Which solvable potential comes closest to the Deutsch potential?

In the continuum in three dimensions, H = −½∇² + V(r) in atomic units, with V(r) = −(1 − e^(−0.02r))/r. With n radial nodes, bound the levels (n = 0, ℓ = 0), (n = 0, ℓ = 1), (n = 1, ℓ = 1) and (n = 2, ℓ = 0) by pointwise comparison with solvable potentials. Errors, in brackets, are relative to the binding energy.

Bounds are rounded outwards (lower ones down, upper ones up). Errors and the gap come from the printed numbers.

Let U be V plus the centrifugal term. If U − W ≥ c everywhere, min–max puts each level above c plus W's level, and U − W ≤ c puts it below. Each c is proved in interval arithmetic, for rounded parameters. Only some of the forms tried are listed. On each side the last is the best, leaving aside any that barely improves on a simpler one. Errors are measured from the middle of the node count's interval.

For n = 0, ℓ = 0, U = −(1 − e^(−0.02r))/r, and a validated node count gives −0.014348 < E < −0.014347.
- The Coulomb form, W = ½[s(s − 1)/r² − b/r], has the level ½[−b²/(2n + 2s)²]. With s = 1 and b = 0.108: W = −0.054/r and U − W ≥ −0.013799, tightest at r ≈ 19. Adding ½[−(0.108/2)²] ≈ −0.001458 gives E ≥ −0.01526 (6.4%).
- The Pöschl–Teller form, W = ½[α²s(s − 1)/sinh²(αr) − α²b(b + 1) sech²(αr)], has the level ½[−α²(b − s − 2n)²] if b > s + 2n. With α = 0.03, s = 0.94 and b = 3.37: W = −0.00002538/sinh²(0.03r) − 0.006627105 sech²(0.03r) and U − W ≥ −0.011798, tightest at r ≈ 8.8 and 33. Adding ½[−(0.03·2.43)²] ≈ −0.002657 gives E ≥ −0.01446 (0.78%).
- From below, the search found no gain from moving s away from 1 in the Coulomb form.
- The oscillator form, W = ½[s(s − 1)/r² + b²r²], has the level ½[b(4n + 2s + 1)]. With s = 1 and b = 0.00239: W = 0.00000285605r² and U − W ≤ −0.017523, tightest at r ≈ 25. Adding ½[0.00239·3] ≈ 0.003585 gives E ≤ −0.01393 (2.9%).
- Pöschl–Teller, with α = 0.014, s = 1 and b = 13: W = −0.017836 sech²(0.014r) and U − W ≤ 0.000081, tightest at r ≈ 24. Adding ½[−(0.014·12)²] ≈ −0.014112 gives E ≤ −0.01403 (2.2%).
- The trigonometric Rosen–Morse form, W = ½[s(s − 1)α²/sin²(αr) − bα cot(αr)], has the level ½[−b²/(2n + 2s)² + α²(n + s)²] inside a wall at π/α. With α = 0.045, s = 1.38 and b = 0.129: W = 0.000530955/sin²(0.045r) − 0.0029025 cot(0.045r) and U − W ≤ −0.014923, tightest at r ≈ 10 and 34. Adding ½[0.0621² − (0.129/2.76)²] ≈ 0.000836 gives E ≤ −0.01408 (1.9%).
The gap is 2.6%. This is how far the two best curves lie from U:
r | 6 | 13 | 23 | 35 | 50
probability inside r | 2% | 16% | 52% | 85% | 98%
Pöschl–Teller, below | 0.000143 | 0.000058 | 0.000070 | 0.000007 | 0.000359
trigonometric Rosen–Morse, above | 0.000899 | 0.000047 | 0.000103 | 0.000003 | 0.000940

For n = 0, ℓ = 1, U = −(1 − e^(−0.02r))/r + 1/r², and a validated node count gives −0.0122088 < E < −0.0122087.
- Coulomb, with s = 2 and b = 0.26: W = 1/r² − 0.13/r and U − W ≥ −0.010712, tightest at r ≈ 31. Adding ½[−(0.26/4)²] ≈ −0.002113 gives E ≥ −0.01283 (5.1%).
- Pöschl–Teller, with α = 0.02, s = 1.85 and b = 5.74: W = 0.0003145/sinh²(0.02r) − 0.00773752 sech²(0.02r) and U − W ≥ −0.0092276, tightest at r ≈ 20 and 46. Adding ½[−(0.02·3.89)²] ≈ −0.00302642 gives E ≥ −0.012255 (0.38%).
- Oscillator, with s = 2 and b = 0.00183: W = 1/r² + 0.00000167445r² and U − W ≤ −0.016424, tightest at r ≈ 37. Adding ½[0.00183·5] ≈ 0.004575 gives E ≤ −0.01184 (3.0%).
- Pöschl–Teller, with α = 0.011, s = 2 and b = 16.4: W = 0.000121/sinh²(0.011r) − 0.01726428 sech²(0.011r) and U − W ≤ 0.000601, tightest at r ≈ 37. Adding ½[−(0.011·14.4)²] ≈ −0.012545 gives E ≤ −0.01194 (2.2%).
- Trigonometric Rosen–Morse, with α = 0.026, s = 2.63 and b = 0.317: W = 0.0014489722/sin²(0.026r) − 0.004121 cot(0.026r) and U − W ≤ −0.0126545, tightest at r ≈ 21 and 47. Adding ½[0.06838² − (0.317/5.26)²] ≈ 0.0005219 gives E ≤ −0.012132 (0.63%).

For n = 1, ℓ = 1, U = −(1 − e^(−0.02r))/r + 1/r², and a validated node count gives −0.0096104 < E < −0.0096103.
- Coulomb, with s = 2 and b = 0.419: W = 1/r² − 0.2095/r and U − W ≥ −0.008544, tightest at r ≈ 43. Adding ½[−(0.419/6)²] ≈ −0.002438 gives E ≥ −0.01099 (14%).
- Pöschl–Teller, with α = 0.016, s = 1.81 and b = 7.98: W = 0.0001876608/sinh²(0.016r) − 0.0091725312 sech²(0.016r) and U − W ≥ −0.0074692, tightest at r ≈ 19 and 72. Adding ½[−(0.016·4.17)²] ≈ −0.0022258 gives E ≥ −0.009695 (0.88%).
- Oscillator, with s = 2 and b = 0.00126: W = 1/r² + 0.0000007938r² and U − W ≤ −0.014504, tightest at r ≈ 59. Adding ½[0.00126·9] ≈ 0.005670 gives E ≤ −0.00883 (8.1%).
- Pöschl–Teller, with α = 0.0088, s = 2 and b = 19.3: W = 0.00007744/sinh²(0.0088r) − 0.0151701088 sech²(0.0088r) and U − W ≤ 0.000005, tightest at r ≈ 57 and ∞. Adding ½[−(0.0088·15.3)²] ≈ −0.009064 gives E ≤ −0.00905 (5.8%).
- Trigonometric Rosen–Morse, with α = 0.019, s = 2.89 and b = 0.445: W = 0.00098590905/sin²(0.019r) − 0.0042275 cot(0.019r) and U − W ≤ −0.010563, tightest at r ≈ 20 and 72. Adding ½[0.07391² − (0.445/7.78)²] ≈ 0.001096 gives E ≤ −0.00946 (1.6%).

For n = 2, ℓ = 0, U = −(1 − e^(−0.02r))/r, and a validated node count gives −0.008723 < E < −0.008722.
- Coulomb, with s = 1 and b = 0.419: W = −0.2095/r and U − W ≥ −0.008544, tightest at r ≈ 43. Adding ½[−(0.419/6)²] ≈ −0.002438 gives E ≥ −0.01099 (26%).
- Pöschl–Teller, with α = 0.017, s = 0.9 and b = 8.02: W = −0.000013005/sinh²(0.017r) − 0.0104531878 sech²(0.017r) and U − W ≥ −0.00755, tightest at r ≈ 9.0 and 78. Adding ½[−(0.017·3.12)²] ≈ −0.001407 gives E ≥ −0.00896 (2.7%).
- Oscillator, with s = 1 and b = 0.00106: W = 0.0000005618r² and U − W ≤ −0.01351, tightest at r ≈ 72. Adding ½[0.00106·11] ≈ 0.005830 gives E ≤ −0.00768 (12%).
- Pöschl–Teller, with α = 0.0081, s = 1 and b = 20.6: W = −0.0145969128 sech²(0.0081r) and U − W ≤ 0.000005, tightest at r ≈ 65 and ∞. Adding ½[−(0.0081·15.6)²] ≈ −0.007983 gives E ≤ −0.00797 (8.6%).
- Trigonometric Rosen–Morse, with α = 0.019, s = 2.05 and b = 0.37: W = 0.00038852625/sin²(0.019r) − 0.003515 cot(0.019r) and U − W ≤ −0.010157, tightest at r ≈ 14 and 87. Adding ½[0.07695² − (0.37/8.1)²] ≈ 0.0019174 gives E ≤ −0.00823 (5.6%).

By these comparisons, the step from (n = 1, ℓ = 1) up to (n = 2, ℓ = 0) is between 0.00050 and 0.00147, which proves their order.